Testing a 2-RDM bound against second-order perturbation theory: 6 electrons in 6 orbitals of indole

Indole (C₈H₇N, SMILES c1ccc2[nH]ccc2c1, with its heavy atoms numbered from the left). Bond lengths in Å: C1–C2 1.40; C2–C3 1.38; C3–C4 1.39; C3–H12 1.08. We keep 6 electrons in 6 localized RHF/6-31G orbitals, and freeze the other 56. Filled in the mean field: 1 = σ(C1–C2), 2 = σ(C3–H12), 3 = π(C2–C3–C4). Empty: 4 = π*(C1–C2–C3), 5 = σ*(C3–H12), 6 = σ*(C1–C2).

H = Σ h_pq E_pq + ½ Σ (pq|rs)(E_pq E_rs − δ_qr E_ps), where E_pq = a_p†a_q + b_p†b_q, and a and b annihilate up and down electrons. Our bounds are for this finite model, defined by these rounded integrals, with h_pq = h_qp, (pq|rs) = (qp|rs) = (rs|pq) and all others zero. Repulsion integrals under 3 were replaced by their mean field. All energies are in millihartree.
h11 = −2604, h22 = −2535, h33 = −2135, h44 = −1834, h55 = −1639, h66 = −1433, h12 = 48, h15 = −3, h16 = 150, h25 = −216, h26 = 6, h34 = −45, h56 = −34
(11|11) = 736, (11|22) = 219, (11|33) = 314, (11|44) = 433, (11|55) = 225, (11|66) = 671, (22|22) = 690, (22|33) = 372, (22|44) = 320, (22|55) = 648, (22|66) = 226, (33|33) = 399, (33|44) = 370, (33|55) = 371, (33|66) = 315, (44|44) = 429, (44|55) = 322, (44|66) = 440, (55|55) = 657, (55|66) = 230, (66|66) = 664
(13|13) = 10, (14|14) = 19, (16|16) = 151, (23|23) = 20, (24|24) = 15, (25|25) = 160, (26|26) = 3, (34|34) = 82, (35|35) = 13, (36|36) = 7, (45|45) = 11, (46|46) = 28
(11|12) = −3, (11|15) = 27, (11|25) = 36, (11|26) = 16, (11|34) = −82, (22|12) = 4, (22|15) = −15, (22|16) = −32, (22|25) = 5, (22|26) = −26, (22|34) = 90, (22|56) = −8, (33|12) = −6, (33|16) = −47, (33|25) = 77, (33|26) = −3, (33|34) = 35, (33|56) = −7, (44|12) = −6, (44|15) = 6, (44|16) = −53, (44|25) = 65, (44|26) = 3, (44|34) = −28, (44|56) = −6, (55|12) = 3, (55|15) = −15, (55|16) = −32, (55|25) = −5, (55|26) = −23, (55|34) = 89, (55|56) = −8, (66|12) = −4, (66|15) = 23, (66|25) = 36, (66|26) = 15, (66|34) = −82
(12|16) = 6, (12|25) = −6, (13|14) = −11, (13|36) = −7, (13|46) = 15, (14|36) = 10, (14|46) = −14, (15|25) = 3, (15|34) = −6, (16|25) = −7, (16|34) = 28, (16|56) = 10, (23|24) = 16, (23|35) = 14, (23|45) = 13, (24|35) = 12, (24|45) = 11, (25|34) = 30, (25|56) = −10, (26|34) = −9, (35|45) = 12, (36|46) = −12

To see why a bound on the energy E of the lowest singlet is loose, we weaken the correlation. Let F = Σ ε_p n_p, where ε is the diagonal of the Fock matrix, and replace H by F + λ(H − F). Does the bound get the energy right to second order in λ, and which conditions make it do so? The variational 2-RDM (two-electron reduced density matrix) lower bound, or bootstrap, is a semidefinite program. Its unknowns are the one- and two-body moments (expectation values), and it minimizes ⟨H⟩ under conditions that the true state meets. The moments that it finds, the minimizer, need not be those of any state. They can be taken real, and averaged over spin rotations and the changes of orbitals' signs that leave H unchanged. We start with the sum rules ⟨N⟩ = 6, ⟨E_pq N⟩ = 6⟨E_pq⟩ and ⟨S²⟩ = 0, and with ⟨O†O⟩ ≥ 0 for every O that removes two electrons (the P condition), adds two (Q) or moves one (G). At each step we try further conditions, shortlist them by their results, and from that list keep the cheapest that gains at least two thirds as much as the best, as λ → 0 when we aim at weak coupling and otherwise at λ = 1. But if we aim at weak coupling and some get the second order right, we keep the cheapest of those.

For orbital 1, say, α1 = a1†a1, β1 = b1†b1, α1′ = 1 − α1, n1 = E11, m1 = 2 − n1, S1 is its spin, and z1, s1 and d1 project on zero, single and double occupation. A configuration lists the number of electrons in each orbital. The upper bound comes from a trial state, here the lowest singlet eigenvector, at −9198.167. Its main configurations, with their weights rounded down, are 222000 97.7%, 220200 0.80%, 202020 0.76%, 022002 0.41%, 211110 0.11%, 121101 0.07%. Numbers are computed in floating point unless they are called proved. Proved bounds are rounded outwards. Unproved energies and gains can be off by 1 in their last digit, as we round them so that they add up. Working uses the printed numbers, an expectation value given without working uses the unrounded moments, and a 0 may be a small number rounded.

The ε_p = h_pp + Σ_i [2(pp|ii) − (pi|pi)], summed over filled i, are −812, −683, −394, 296, 676 and 830. The mean-field determinant has ⟨H⟩ = −9163.
Second-order perturbation theory lowers the energy by λ² times the sum over excitations of a squared matrix element divided by the rise in F. That is 160²/2718 ≈ 9.42 for 22→55, 151²/3284 ≈ 6.94 for 11→66, 82²/1380 ≈ 4.87 for 33→44, 4(12² − 12·30 + 30²)/2049 ≈ 1.34 for 23→45, 4(10² − 10·28 + 28²)/2332 ≈ 1.04 for 13→46, 19²/2216 ≈ 0.16 for 11→44, 4·9²/2203 ≈ 0.15 for 23→46, 15²/1958 ≈ 0.11 for 22→44 and 0.25 for the rest, which add up to 24.28.

At λ = 1, ½ and ¼, the lowest singlet's energy less the determinant's, divided by λ², is −35.167, −28.657 and −26.274. The gaps that P, Q and G leave, divided by λ², are 2.849, 1.963 and 1.689. Their limit as λ → 0 comes from another semidefinite program, for the first- and second-order changes in the moments, and is 1.494. It isn't zero, so P, Q and G get even the second-order energy wrong.

Step 1. We aim at weak coupling, and look at λ = ¼, with the lowest eigenvector there as the trial state. We show a few of the moments, rounded, in units of 10⁻⁶. We mostly pick ones that differ a lot from the trial state's, or that a test below depends on.
moment | meaning | trial state | minimizer
z1 | σ(C1–C2) empty | 159 | 177
m1m2 | holes in σ(C1–C2) times holes in σ(C3–H12) | 2 | 399
m1n5 | holes in σ(C1–C2) times electrons in σ*(C3–H12) | 4 | 396
m2n5 | holes in σ(C3–H12) times electrons in σ*(C3–H12) | 1079 | 1154
S1·S6 | spin correlation of σ(C1–C2) and σ*(C1–C2) | −20 | −15
E54² | a pair from π*(C1–C2–C3) to σ*(C3–H12) | 111 | 170
E62E43 | electrons from σ(C3–H12) to σ*(C1–C2) and from π(C2–C3–C4) to π*(C1–C2–C3) | 4027 | 13112
Against the trial state, the minimizer changes the terms of H that move no electrons by +0.108. Among the others, it saves most on moving two electrons from σ(C3–H12) and π(C2–C3–C4) to π*(C1–C2–C3) and σ*(C1–C2) (−0.041), then a pair from σ(C3–H12) to σ*(C3–H12) (−0.037), then a pair from σ(C1–C2) to σ*(C1–C2) (−0.032).
With K = n4 + n5 + n6 electrons excited, ⟨K(K − 1)⟩/⟨K⟩ would be 1 for double excitations alone. It is 1.00 in the trial state and 1.88 in the minimizer, whose excitations come in larger bunches.

To leading order, a double excitation's probability is the square of its amplitude, the moment that moves two electrons from given filled to given empty spin orbitals. So the sum of those squares, divided by half the number of excited electrons, should be at most 1 to that order. It is 0.999 in the trial state and 1.105 in the minimizer, which gets more amplitude than it pays for in excited electrons.

To find the numbered tests, we scan thousands of simple inequalities at the minimizer, and pick a few that it breaks, favouring short ones with a large estimated gain.

(1) The spin of σ*(C1–C2) can couple to σ(C1–C2) only while that holds one electron, and S1·S6 is −¾ in a singlet and ¼ in a triplet. So S1·S6 ≥ −¾ s1.
⟨¾ s1 + S1·S6⟩ = ¾(14) + (−15) = −4.5, which is impossible. The trial state gives 6.3. Mixing in 4.5/10.8 ≈ 42% of the trial state would repair it, so alone it can close at most that much of the gap.

Erdahl's T1 condition is ⟨O†O + OO†⟩ ≥ 0 for any sum O of products of three annihilators. The three-body terms cancel.
(2) This tests the amplitude for moving a pair from π*(C1–C2–C3) to σ*(C3–H12) with the T1 operators u = a2a5b5 and v = a2a4b4, writing (u,v) for ⟨u†v + vu†⟩.
(u,u) = ⟨α2α5β5 + α2′α5′β5′⟩ = ⟨½ m2 + d5 − ½ m2n5⟩ = ½(591) + 282 − ½(1154) = 0.5
(v,v) = ⟨α2α4β4 + α2′α4′β4′⟩ = ⟨½ m2 + d4 − ½ m2n4⟩ = ½(591) + 305 − ½(220) = 490.5
(u,v) = ⟨a5†b5†b4a4⟩ = ⟨½ E54²⟩ = ½(170) = 85
For O = 7u − v, (O,O) = 49(0.5) + 490.5 − 14(85) = −675, which is impossible. The trial state gives 150.

T2 is like T1, but for products of a creator followed by two annihilators. T2′ extends T2 by letting each of its two squares add its own single annihilators, on any of the same orbitals, to O. Braces limit O to some orbitals. Three sets in braces give the orbitals for each of O's three factors. Doublet or quartet limits O to that spin.
A condition's cost is its number of Lagrange multipliers: one for an equation or inequality, and r(r + 1)/2 for each spin block with r rows, which makes 2034 for P, Q and G.
Several candidates are chosen in advance, with each factor on all the filled or all the empty orbitals. They include two blocks of T2′ that we already expect, together, to get the second order right. To search for good orbitals for another condition, we estimate the gains of many choices at the λ that we look at, solve with up to three of the most promising, and list the best at that λ. Other candidates may just take the orbitals of a numbered test. In all we solve with 18 conditions, and list 12.
condition | cost | gap/λ² at 1 | at ½ | at ¼ | as λ → 0
(1) alone | 1 | 2.849 | 1.953 | 1.670 | 1.467
(2) with any coefficients | 3 | 2.841 | 1.909 | 1.621 | 1.422
T1 on {1,2,3}{1,2,3}{4,5,6} | 423 | 0.780 | 0.365 | 0.279 | 0.253
T2 on {1,2,3}†{4,5,6}{4,5,6} | 423 | 2.849 | 1.963 | 1.689 | 1.494
T2′ on {1,2,3}†{4,5,6}{4,5,6} | 825 | 1.424 | 0.575 | 0.339 | 0.171
T2′ on {4,5,6}†{1,2,3}{1,2,3} | 825 | 1.340 | 0.574 | 0.353 | 0.200
T1 on {1,2,3,4,6} | 875 | 1.312 | 0.850 | 0.716 | 0.626
T2′ on {2,3,4,5}†{2,3}{4,5} | 956 | 1.714 | 1.185 | 1.032 | 0.924
doublet T2 on {2,3,4,5}†{2,5}{3,4,5} | 990 | 1.916 | 1.268 | 1.081 | 0.956
T2′ on {1,2,3}†{4,5,6}{4,5,6} plus T2′ on {4,5,6}†{1,2,3}{1,2,3} | 1650 | 1.143 | 0.379 | 0.160 | 0.000
T2 on {1,2,3}†{1,2,3}{4,5,6} | 1863 | 0.950 | 0.459 | 0.339 | 0.273
doublet T1 | 2485 | 0.329 | 0.158 | 0.124 | 0.115
The cheapest that gets the second order right, to these digits, is T2′ on {1,2,3}†{4,5,6}{4,5,6} plus T2′ on {4,5,6}†{1,2,3}{1,2,3}. We keep T2′ on {1,2,3}†{4,5,6}{4,5,6} plus T2′ on {4,5,6}†{1,2,3}{1,2,3}.

Step 2. We aim at full strength, and look at λ = 1. The unit is now 10⁻⁴.
moment | meaning | trial state | minimizer
m1m2 | holes in σ(C1–C2) times holes in σ(C3–H12) | 2 | 174
m1m3 | holes in σ(C1–C2) times holes in π(C2–C3–C4) | 10 | 104
m1n5 | holes in σ(C1–C2) times electrons in σ*(C3–H12) | 3 | 181
n4n5 | electrons in π*(C1–C2–C3) times electrons in σ*(C3–H12) | 15 | 106
E43² | a pair from π(C2–C3–C4) to π*(C1–C2–C3) | −1803 | −1901
Against the trial state, the minimizer changes the terms of H that move no electrons by +1.57. Among the others, it saves most on moving a pair from π(C2–C3–C4) to π*(C1–C2–C3) (−0.81), then two electrons from σ(C3–H12) and π(C2–C3–C4) to π*(C1–C2–C3) and σ*(C3–H12) (−0.28).
⟨K(K − 1)⟩/⟨K⟩ is 2.25, against 1.02 in the trial state.

(3) This tests the amplitude for moving two electrons from σ(C3–H12) and π*(C1–C2–C3) to π(C2–C3–C4) and σ*(C3–H12) with the T2 operators u = E45a2, v = E32a2 and w = E54a2.
(u,u) = ⟨n5 + ½ m2n4 − ½ m2n5 − ½ n4n5 − 2 S4·S5⟩ = 173 + ½(56) − ½(332) − ½(106) − 2(−6) = −6, which is already impossible
(v,v) = ⟨½ m3 + z2 − ½ m2m3⟩ = ½(213) + 81 − ½(50) = 162.5
(w,w) = ⟨n4 − ½ m2n4 + ½ m2n5 − ½ n4n5 − 2 S4·S5⟩ = 219 − ½(56) + ½(332) − ½(106) − 2(−6) = 316
(u,v) = ⟨½ E32E54⟩ = ½(−130) = −65
(u,w) = ⟨E54²⟩ = 38
(v,w) = ⟨½ E23E54⟩ = ½(−9) = −4.5
For O = 5u + 2v − w, (O,O) = 25(−6) + 4(162.5) + 316 + 20(−65) − 10(38) − 4(−4.5) = −846, which is impossible. The trial state gives 241. So alone it can close at most 846/1087 ≈ 78% of the gap.

(4) An odd number of electrons in σ(C1–C2), π(C2–C3–C4) and σ*(C1–C2) leaves a net spin. With Y = m1 − m3 − n6 + 1 and T = S1 + S3 + S6, Y + 2Tz is odd, so its square is at least 1, and averaging over rotations gives 3Y² + 4T² ≥ 3.
⟨Y²⟩ = ⟨1 + 3 m1 − m3 − n6 + 2 z1 + 2 z3 + 2 d6 − 2 m1m3 − 2 m1n6 + 2 m3n6⟩ = 10000 + 3(100) − 213 − 97 + 2(46) + 2(95) + 2(45) − 2(104) − 2(184) + 2(45) = 9876
⟨T²⟩ = ⟨¾ s1 + ¾ s3 + ¾ s6 + 2 S1·S3 + 2 S1·S6 + 2 S3·S6⟩ = ¾(9) + ¾(24) + ¾(6) + 2(−5) + 2(−3) + 2(−2) = 9.25
⟨3Y² + 4T² − 3⟩ = 3(9876) + 4(9.25) − 30000 = −335, which is impossible. The trial state gives 32.

We solve with 11 conditions, and list 7.
condition | cost | gap/λ² at 1 | at ½ | at ¼ | as λ → 0
(3) alone | 1 | 1.021 | 0.352 | 0.151 | 0.000
(4) for every choice of orbitals | 60 | 0.898 | 0.306 | 0.131 | 0.000
T1 on {1,2,3}{1,2,3}{4,5,6} | 423 | 0.507 | 0.163 | 0.069 | 0.000
quartet T2 on {2,4,5}†{2,4,5,6}{3,4,5,6} | 465 | 0.589 | 0.198 | 0.085 | 0.000
quartet T2 on {1,2,3,4,5} | 1275 | 0.523 | 0.175 | 0.075 | 0.000
doublet T2 on {2,3,4,5}†{2,3,4}{2,3,5} | 1596 | 0.663 | 0.227 | 0.097 | 0.000
T2 on {1,2,3}†{1,2,3}{4,5,6} | 1863 | 0.541 | 0.160 | 0.065 | 0.000
We keep T1 on {1,2,3}{1,2,3}{4,5,6}.

Step 3. We aim at full strength, and look at λ = 1. The unit is now 10⁻⁵.
moment | meaning | trial state | minimizer
m1m2 | holes in σ(C1–C2) times holes in σ(C3–H12) | 21 | 1474
m1n4 | holes in σ(C1–C2) times electrons in π*(C1–C2–C3) | 134 | 463
n5n6 | electrons in σ*(C3–H12) times electrons in σ*(C1–C2) | 20 | 1482
E61² | a pair from σ(C1–C2) to σ*(C1–C2) | −12946 | −13080
E62n4 | an electron from σ(C3–H12) to σ*(C1–C2), times electrons in π*(C1–C2–C3) | −56 | −730
Against the trial state, the minimizer changes the terms of H that move no electrons by +0.95. Among the others, it saves most on moving a pair from σ(C1–C2) to σ*(C1–C2) (−0.20), then two electrons from σ(C3–H12) and π(C2–C3–C4) to π*(C1–C2–C3) and σ*(C3–H12) (−0.14), then a pair from σ(C1–C2) to π*(C1–C2–C3) (−0.14).
⟨K(K − 1)⟩/⟨K⟩ is 1.86, against 1.02 in the trial state.

(5) This tests the amplitude for moving an electron from σ(C3–H12) to σ*(C1–C2) with the T1 operators u = a1a4a6, v = a1a3a6 and w = a1a2a4.
(u,u) = ⟨α1α4α6 + α1′α4′α6′⟩ = ⟨½ m1 − ¼ m1n4 − ¼ m1n6 + ¼ n4n6 + ⅓ S1·S4 + ⅓ S1·S6 + ⅓ S4·S6⟩ = 2
(v,v) = ⟨α1α3α6 + α1′α3′α6′⟩ = ⟨½ n6 + ¼ m1m3 − ¼ m1n6 − ¼ m3n6 + ⅓ S1·S3 + ⅓ S1·S6 + ⅓ S3·S6⟩ = 4
(w,w) = ⟨α1α2α4 + α1′α2′α4′⟩ = ⟨½ n4 + ¼ m1m2 − ¼ m1n4 − ¼ m2n4 + ⅓ S1·S2 + ⅓ S1·S4 + ⅓ S2·S4⟩ = 1164
(u,v) = ⟨−a4†a3α1′ + a4†a3α6⟩ = ⟨−⅙ E43m1 + ⅙ E43n6 − ⅙ E41E13 − ⅙ E63E46⟩ = −8
(u,w) = ⟨a6†a2α1′ − a6†a2α4⟩ = ⟨⅙ E62m1 − ⅙ E62n4 + ⅙ E61E12 + ⅙ E42E64⟩ = 178
(v,w) = ⟨a3†a6†a4a2⟩ = ⟨⅙ E32E64 − ⅙ E62E34⟩ = 58
For O = 8u + 4v − w, (O,O) = 64(2) + 16(4) + 1164 + 64(−8) − 16(178) − 8(58) = −2468, which is impossible. The trial state gives 756. So alone it can close at most 2468/3224 ≈ 77% of the gap.

(6) This tests the amplitude for moving a pair from σ(C3–H12) to σ*(C3–H12) with the T2 operators u = b6†a5b5 and v = b6†a2b2.
(u,u) = ⟨α5β5β6′ + α5′β5′β6⟩ = ⟨½ n6 + d5 − ½ n5n6⟩ = ½(959) + 785 − ½(1482) = 523.5
(v,v) = ⟨α2β2β6′ + α2′β2′β6⟩ = ⟨1 − m2 − ½ n6 + z2 + ½ m2n6⟩ = 100000 − 1722 − ½(959) + 792 + ½(1450) = 99315.5
(u,v) = ⟨a5†b5†b2a2⟩ = ⟨½ E52²⟩ = ½(−17543) = −8771.5
For O = 11u + v, (O,O) = 121(523.5) + 99315.5 + 22(−8771.5) = −30314, which is impossible. The trial state gives 55361.

We solve with 7 conditions, and list 6.
condition | cost | gap/λ² at 1 | at ½ | at ¼ | as λ → 0
(5) alone | 1 | 0.483 | 0.156 | 0.067 | 0.000
(6) for every choice of orbitals | 120 | 0.491 | 0.163 | 0.069 | 0.000
quartet T1 | 210 | 0.423 | 0.127 | 0.053 | 0.000
T2 on {4,5,6}†{1,2,3}{4,5,6} | 1863 | 0.428 | 0.124 | 0.051 | 0.000
T2 on {2,3,4,5,6}†{2,5}{2,4,5,6} | 2155 | 0.384 | 0.111 | 0.046 | 0.000
all of T1 | 2695 | 0.135 | 0.037 | 0.015 | 0.000
We keep all of T1.

At λ = 1 the gap is now 0.135, and the error in the second-order energy has gone from 1.494 to 0.000. Leaving out each addition in turn would lose 0.072, 0.000 and 0.372 at λ = 1. For comparison, P, Q and G would leave 0.207 with all of T1 at a cost of 2695, or 0.015 with all of T2′ at a cost of 30201.

For the conditions that we kept, the Lagrange multipliers write H as a constant plus terms with nonnegative expectation values (a sum-of-squares certificate, too long to print). Rounding them and the trial state, checking in exact arithmetic and rounding the result outwards proves −9198.302 ≤ E ≤ −9198.166.
Evaluating the certificate in the trial state shows where the remaining gap is, rounded so as to add up: 0.004 in P, 0.006 in Q, 0.061 in G, 0.014 in T2′ on {1,2,3}†{4,5,6}{4,5,6} plus T2′ on {4,5,6}†{1,2,3}{1,2,3} and 0.050 in all of T1. The other condition has under 0.001.